28 strictly correlated electrons in a dome-shaped cloud with a dome-shaped core

In continuous three-dimensional space, 28 electrons have a density ρ that is the sum of a part ∝ (1 − r²/4) for r < 2, holding 3, and a part ∝ (1 − r²/100)^(3/2) for r < 10, holding 25. Pairs at distance d repel with w = 1/d. V is the least mean repulsion of any plan, a joint distribution of the 28 positions with density ρ.

Bounds on V are rounded outwards (lower ones down, upper ones up), and percentages come from the printed numbers unless stated otherwise. Each ⟨1/r⟩_k is rounded up.

A simple plan puts electron k in the k-th concentric shell of unit charge, in a random direction. By Newton's theorem it sees the inner ones as central charges, so V ≤ Σ(k − 1)⟨1/r⟩_k ≤ 1·0.822 + 2·0.653 + 3·0.520 + 4·0.380 + 5·0.315 + 6·0.279 + 7·0.254 + 8·0.236 + 9·0.221 + 10·0.209 + 11·0.199 + 12·0.190 + 13·0.182 + 14·0.175 + 15·0.169 + 16·0.163 + 17·0.158 + 18·0.153 + 19·0.148 + 20·0.143 + 21·0.139 + 22·0.135 + 23·0.130 + 24·0.126 + 25·0.121 + 26·0.116 + 27·0.109 ≤ 62.7.

Upper bounds. The mean number N(r) within r is 1, 2, … at r = 1.05, 1.39, 1.69, 2.31, 2.94, 3.40, 3.78, 4.10, 4.40, 4.67, 4.92, 5.16, 5.39, 5.61, 5.83, 6.04, 6.26, 6.47, 6.68, 6.89, 7.11, 7.34, 7.58, 7.84, 8.12, 8.44, 8.86. Cut ρ into 2800 thin shells of equal weight, deal them into 100 equally likely configurations, optimize each one's angles and rotate it at random. Placing electrons at N(r) = t, 1 + t, 2 + t, … for 0 < t < 1 gives V ≤ 56.611, the zigzag t, 2 − t, 2 + t, 4 − t, 4 + t, … gives 56.570, and annealing the deal gives 56.550 (27 s).

Lower bounds. Suppose w ≥ g = u(r) + u(r′) + Σ_{l≤L} K_l(r, r′) P_l(cos θ) at all radii and mutual angles θ, where each kernel K_l is positive semidefinite. Summed over all pairs and self-pairs, its term is a sum of squared multipole moments, which average at least those of ρ (zero for l > 0). So V ≥ 27∫ρu + ½∬ρρK₀ − ½Σ∫ρK_l(r, r). A semidefinite program finds g in 22 radial splines, and interval arithmetic checks it everywhere, lowering it slightly where needed. Gaps to the best plan are relative to its repulsion:
L | unknowns | V ≥ | gap | time | g at r = r′ = 5.6
0 | 253 | 40.330 | 29% | 6 s | 0.089
1 | 506 | 52.175 | 7.7% | 9 s | 0.126 + 0.060 cos θ
2 | 759 | 54.719 | 3.2% | 11 s | 0.138 + 0.077 cos θ + 0.029 P₂
3 | 1012 | 55.953 | 1.1% | 13 s | 0.147 + 0.093 cos θ + 0.048 P₂ + 0.019 P₃
4 | 1265 | 56.328 | 0.39% | 18 s | 0.151 + 0.101 cos θ + 0.060 P₂ + 0.030 P₃ + 0.010 P₄
6 | 1771 | 56.501 | 0.087% | 27 s | 0.155 + 0.111 cos θ + 0.072 P₂ + 0.042 P₃ + 0.021 P₄ + 0.008 P₅ + 0.002 P₆
8 | 2277 | 56.502 | 0.085% | 37 s | 0.155 + 0.111 cos θ + 0.072 P₂ + 0.042 P₃ + 0.021 P₄ + 0.008 P₅ + 0.002 P₆
Terms of g under 0.0005 in size are left out.

So 56.502 ≤ V ≤ 56.550. What follows is uncertified. In the best plan, multipole fluctuations account for 2% of the unrounded gap (l = 1), 5% (l = 2), 5% (l = 3), 4% (l = 4), 2% (l = 5) and 4% (l = 6). The rest is any other l, w − g on the plan's pairs, and discretization.

The bound's derivative approximates the Kantorovich potential v = δV/δρ; a trap −v would balance the repulsion. The last three columns are averages over the best plan, for an electron at r and for the count within r:
r | N(r) | ρ | v − v(9.4) | r² × outward force | distance to nearest neighbour | count's variance
0.59 | 0.20 | 0.22 | 3.80 | 0.15 | 1.8 | 0.2
0.87 | 0.60 | 0.20 | 3.66 | 0.40 | 1.9 | 0.2
1.9 | 3.51 | 0.041 | 3.04 | 2.15 | 2.2 | 0.5
3.6 | 6.51 | 0.016 | 2.14 | 6.17 | 3.1 | 0.5
4.5 | 9.38 | 0.014 | 1.73 | 8.92 | 3.7 | 1.7
5.3 | 12.61 | 0.012 | 1.39 | 11.66 | 4.4 | 0.8
5.9 | 15.33 | 0.011 | 1.15 | 13.77 | 4.4 | 0.8
6.6 | 18.63 | 0.0086 | 0.879 | 16.21 | 4.7 | 1.3
7.2 | 21.38 | 0.0068 | 0.664 | 18.07 | 4.8 | 2.9
8 | 24.59 | 0.0044 | 0.399 | 19.96 | 5.1 | 0.8
9.1 | 27.42 | 0.0014 | 0.0792 | 22.03 | 5.7 | 1.0
9.4 | 27.77 | 0.00080 | 0 | 22.54 | 5.9 | 0.3

How closely the rounded series for g follow w at r = r′ = 5.6 (rounded and not yet lowered, they can slightly exceed it):
θ | w | L = 1 | L = 2 | L = 4 | L = 8
15° | 0.684 | 0.184 | 0.238 | 0.334 | 0.380
30° | 0.345 | 0.178 | 0.223 | 0.286 | 0.308
45° | 0.233 | 0.168 | 0.200 | 0.228 | 0.232
60° | 0.179 | 0.156 | 0.173 | 0.178 | 0.178
75° | 0.147 | 0.142 | 0.146 | 0.144 | 0.146
90° | 0.126 | 0.126 | 0.124 | 0.125 | 0.126
105° | 0.113 | 0.110 | 0.106 | 0.113 | 0.112
120° | 0.103 | 0.096 | 0.096 | 0.103 | 0.103
150° | 0.092 | 0.074 | 0.089 | 0.092 | 0.092
180° | 0.089 | 0.066 | 0.090 | 0.090 | 0.089

Each program's dual is a relaxed pair distribution. In any plan 28 + 2⟨Σ_{i<j} P_l(cos θ)⟩ is a mean square, but these distributions need to keep it nonnegative only for l ≤ L:
l | L = 1 | L = 2 | L = 4 | L = 8 | plan
1 | 0.1 | 0.1 | 0.1 | 0.04 | 0.05
2 | −344 | 0.2 | 0.8 | 0.9 | 1.1
3 | 68 | −350 | 1.3 | 1.9 | 2.2
4 | 298 | 265 | 11 | 9 | 12
5 | −19 | 20 | −154 | 10 | 4
6 | −187 | 257 | 186 | 6 | 8